Exactly solvable pieces for the spin-1 Heisenberg model on the spinel lattice, J = (1, 1/4)

Spins 1 sit on the infinite spinel lattice (a pyrochlore lattice coupled to a diamond lattice's sites). Its 3D cell has six sites (A1 to A4, B1, B2), and A2(0,0,1) is A2 shifted by (0,0,1) cells. Each cell's 36 bonds form two symmetry classes:
class 1, J₁ = 1: A1–A2, A1–A2(0,0,1), A1–A3, A1–A3(−1,0,0), A1–A4, A1–A4(0,−1,0), A2–A3, A2–A3(−1,0,−1), A2–A4, A2–A4(0,−1,−1), A3–A4, A3–A4(1,−1,0) (between octahedral sites, making a connected net)
class 2, J₂ = 1/4: A1–B1(−1,0,0), A1–B1(0,−1,0), A1–B1(0,0,1), A1–B2, A1–B2(−1,1,0), A1–B2(−1,0,−1), A2–B1, A2–B1(−1,0,0), A2–B1(0,−1,0), A2–B2(0,0,−1), A2–B2(−1,0,−1), A2–B2(−1,1,−1), A3–B1, A3–B1(0,−1,0), A3–B1(0,0,1), A3–B2, A3–B2(0,1,0), A3–B2(0,0,−1), A4–B1, A4–B1(−1,0,0), A4–B1(0,0,1), A4–B2(0,1,0), A4–B2(−1,1,0), A4–B2(−1,1,−1) (between octahedral and tetrahedral sites, making a connected net)
H = Σ J Sᵢ·Sⱼ counts each bond once, with ħ = 1. Bound the ground-state energy per site, e.

Decimal bounds are rounded outwards (lower ones down, upper ones up). Gaps and percentages come from the printed numbers.

Let cₖ be the mean of ⟨S·S⟩ over class k. The classes have 2 and 4 bonds per site, so e = 2c₁ + c₂. An operator inequality on a small piece, averaged over its symmetry copies, constrains c₁ and c₂ in any state. Minimizing e under such constraints gives a lower bound. A piece's sites are numbered as listed, and a sum of spins shares its letter with its quantum number.

Single bonds allow −2 ≤ c₁, c₂ ≤ 1, so e ≥ −6, with the optimum c = (−2, −2).

Stars.
(a) On the six-arm star {A1, A2, A3, A4, A2(0,0,1), A3(−1,0,0), A4(0,−1,0)}, K = S₂+…+S₇ and T = S₁+K give S₁·K = (1/2)T(T+1) − (1/2)K(K+1) − 1, with minimum −7 at (K, T) = (6, 5) (next −6 at (5, 4), then −5 at (4, 3)). Its six bonds of class 1 give 6c₁ ≥ −7, which the last optimum's −12 violates.
(b) On the twelve-arm star {A1, A2, A3, A4, B2, A2(0,0,1), A3(−1,0,0), A4(0,−1,0), B1(−1,0,0), B1(0,−1,0), B1(0,0,1), B2(−1,1,0), B2(−1,0,−1)}, K = S₂+…+S₁₃ and T = S₁+K give S₁·K = (1/2)T(T+1) − (1/2)K(K+1) − 1, with minimum −13 at (K, T) = (12, 11) (next −12 at (11, 10), then −11 at (10, 9)). Its six class-1 and six class-2 bonds give 6c₁ + 6c₂ ≥ −13, which the last optimum's −24 violates.
By (a) and (b), e = (1/6)(6c₁) + (1/6)(6c₁ + 6c₂) ≥ −7/6 − 13/6 = −10/3, now at c = (−7/6, −1).

Simplices.
(c) On the tetrahedron {A1, A2, A3, A4}, T = S₁+S₂+S₃+S₄ gives S₁·S₂ + S₁·S₃ + S₁·S₄ + S₂·S₃ + S₂·S₄ + S₃·S₄ = (1/2)T(T+1) − 4, with minimum −4 at T = 0 (next −3 at 1, then −1 at 2). Its six bonds of class 1 give 6c₁ ≥ −4, which the last optimum's −7 violates.
(d) The tetrahedron {A1, A2, A4, B1(−1,0,0)} has the levels of (c). Its bonds 1–2, 1–3, 2–3 (class 1) and 1–4, 2–4, 3–4 (class 2) give 3c₁ + 3c₂ ≥ −4, which the last optimum's −13/2 violates.
By (c) and (d), e = (1/6)(6c₁) + (1/3)(3c₁ + 3c₂) ≥ −2/3 − 4/3 = −2, now at c = (−2/3, −2/3).

Complete multipartite pieces gain nothing, as c = (−2/3, −2/3) still satisfies all 7 inequalities kept for these pieces, which aren't listed here.

Pieces with weighted inner bonds.
(e) On the 7-site piece {A1, A2, B2(−1,0,−1), A3, B1(0,−1,0), A4, B1(−1,0,0)}, K = S₁+S₂, L = S₄+S₅, M = S₆+S₇, N = S₃+L+M and T = K+N give K·N + S₆·S₇ + S₄·S₅ + 2S₁·S₂ = (1/2)T(T+1) − (1/2)N(N+1) + (1/2)M(M+1) + (1/2)L(L+1) + (1/2)K(K+1) − 8, with minimum −8 at (K, L, M, N, T) = (0, 0, 0, 1, 1), (1, 0, 0, 1, 0), (1, 0, 1, 2, 1), (1, 1, 1, 3, 2) and others (next −7). Its five class-1 and eight class-2 bonds, counted with their weights, give 6c₁ + 8c₂ ≥ −8, which the last optimum's −28/3 violates.
(f) On the 7-site piece {A1, A2, A3, A4, A2(0,0,1), A3(−1,0,0), A4(0,−1,0)}, K = S₂+S₃+S₄, L = S₅+S₆+S₇, M = K+L and T = S₁+M give 2S₁·M + S₅·S₆ + S₅·S₇ + S₆·S₇ + S₂·S₃ + S₂·S₄ + S₃·S₄ = T(T+1) − M(M+1) + (1/2)L(L+1) + (1/2)K(K+1) − 8, with minimum −10 at (K, L, M, T) = (1, 1, 2, 1), (1, 2, 3, 2) and (2, 2, 4, 3) (next −9), up to swapping like groups of sites. Its twelve bonds of class 1, counted with their weights, give 18c₁ ≥ −10, which the last optimum's −12 violates.
By (e) and (f), e = (1/8)(6c₁ + 8c₂) + (5/72)(18c₁) ≥ −1 − 25/36 = −61/36, now at c = (−5/9, −7/12).

Trial states give upper bounds.
Point the spins in a plane, with A1 at 0°, A2 at 70°, A3 at 175°, A4 at 245°, B1 at 305°, B2 at 50°, and turn them by 105°, 0° and 105° per cell along the three axes. Then c₁ = (1/3)cos 70° + (1/6)cos 105° + (1/6)cos 115° + (1/3)cos 175° and c₂ = (1/12)cos 45° + (1/12)cos 50° + (1/12)cos 55° + (1/12)cos 60° + (1/4)cos 125° + (1/4)cos 130° + (1/12)cos 160° + (1/12)cos 165°, so e ≤ −0.9241.
Put A3 and A4 down and A1, A2, B1 and B2 up in every cell. Then 8 of 12 and 12 of 24 bonds are antiparallel, so c = (−1/3, 0) and e ≤ −2/3 < −0.6666.
On each antiparallel bond of class 1, with i up and j down, now apply exp(−2iθ SˣᵢSʸⱼ), and write s = sin θ, u = cos θ. These gates commute, and a partner of spin S shortens a site's mean spin by u^(2S). Summing 2S over a site's partners gives m = 8 (A1, A2, A3, A4) and 0 (B1, B2). With g = uᵐ⁻¹, a gated bond's ⟨S·S⟩ is multiplied by gᵢgⱼ + s(gᵢ + gⱼ), and any other's by u^(2S) for each partner that its ends don't share:
  c₁ = (1/3)u⁸ − (2/3)u¹⁴ − (4/3)su⁷
  c₂ = 0
At s = 0.18, c ≈ (−0.45108, 0) and e ≤ −0.9021.
Or isolate the 5-site piece {B1(−1,0,0), A1, A3(−1,0,0), A2, A4}, repeated in every cell, and leave the other spin unpolarized. Rotation-averaged ground states make all other bonds vanish. On {B1(−1,0,0), A1, A3(−1,0,0), A2, A4}, K = S₄+S₅, L = S₃+K, M = S₂+L and T = S₁+M give (1/4)S₁·M + S₂·L + S₄·S₅ = (1/8)T(T+1) + (3/8)M(M+1) − (1/2)L(L+1) + (1/2)K(K+1) − 13/4, with minimum −9/2 at (K, L, M, T) = (1, 2, 1, 0). So e ≤ (−9/2)/6 = −3/4 = −0.75.

Each row keeps the pieces above it, except in the last column. Gaps run from the exact fractions above to the −0.9241 of the coplanar state, relative to its magnitude.
pieces added | inequalities kept for these pieces (the strongest for each left side) | e ≥ | gap | e ≥ from these and single bonds
single bonds | 4 | −6.0000 | 549% | −6.0000
stars | 7 | −3.3334 | 261% | −3.3334
simplices | 3 | −2.0000 | 116% | −2.0000
complete multipartite pieces | 7 | −2.0000 | 116% | −4.0000
pieces with weighted inner bonds | 118 | −1.6945 | 83% | −1.6945
The last column also rests on:
  4c₁ + 2c₂ ≥ −8, from equal weights on the complete bipartite graph of 2 + 3 sites {A1, A2, A3, A4, B1(−1,0,0)}
  for complete multipartite pieces, e = (1/2)(4c₁ + 2c₂) ≥ −4
Of the inequalities kept in all rows together, 128 aren't printed above, as no bound in the table needs them.

So −1.6945 ≤ e ≤ −0.9241. The coplanar state, with c ≈ (−0.3316, −0.2609), leaves slack 3.9232 in (e) and 4.0312 in (f). Multiplied by 1/8 and 5/72, that is 64% and 36% of the gap of 0.7704. With e ≤ −0.9241, single bonds and the lettered inequalities force −0.556 ≤ c₁ ≤ 0.061; −1.046 ≤ c₂ ≤ 0.188.

Varying J₂ alone also uses:
  3c₁ + 12c₂ ≥ −11, from weights 1 (1–3, 1–4, 1–5, 1–6, 1–7, 1–8, 2–3, 2–4, 2–5, 2–6, 2–7, 2–8, 3–4, 5–6, 7–8) on the 8-site piece {B1, B2(0,1,0), A3, A4, A1(1,0,0), A4(1,0,0), A1(0,1,0), A3(0,1,0)}
The bound is then a broken line:
J₂ | optimal c | e ≥
0 to 2/3 | (−5/9, −7/12) | −10/9 − (7/3)J₂
2/3 to 2 | (−1/6, −7/8) | −1/3 − (7/2)J₂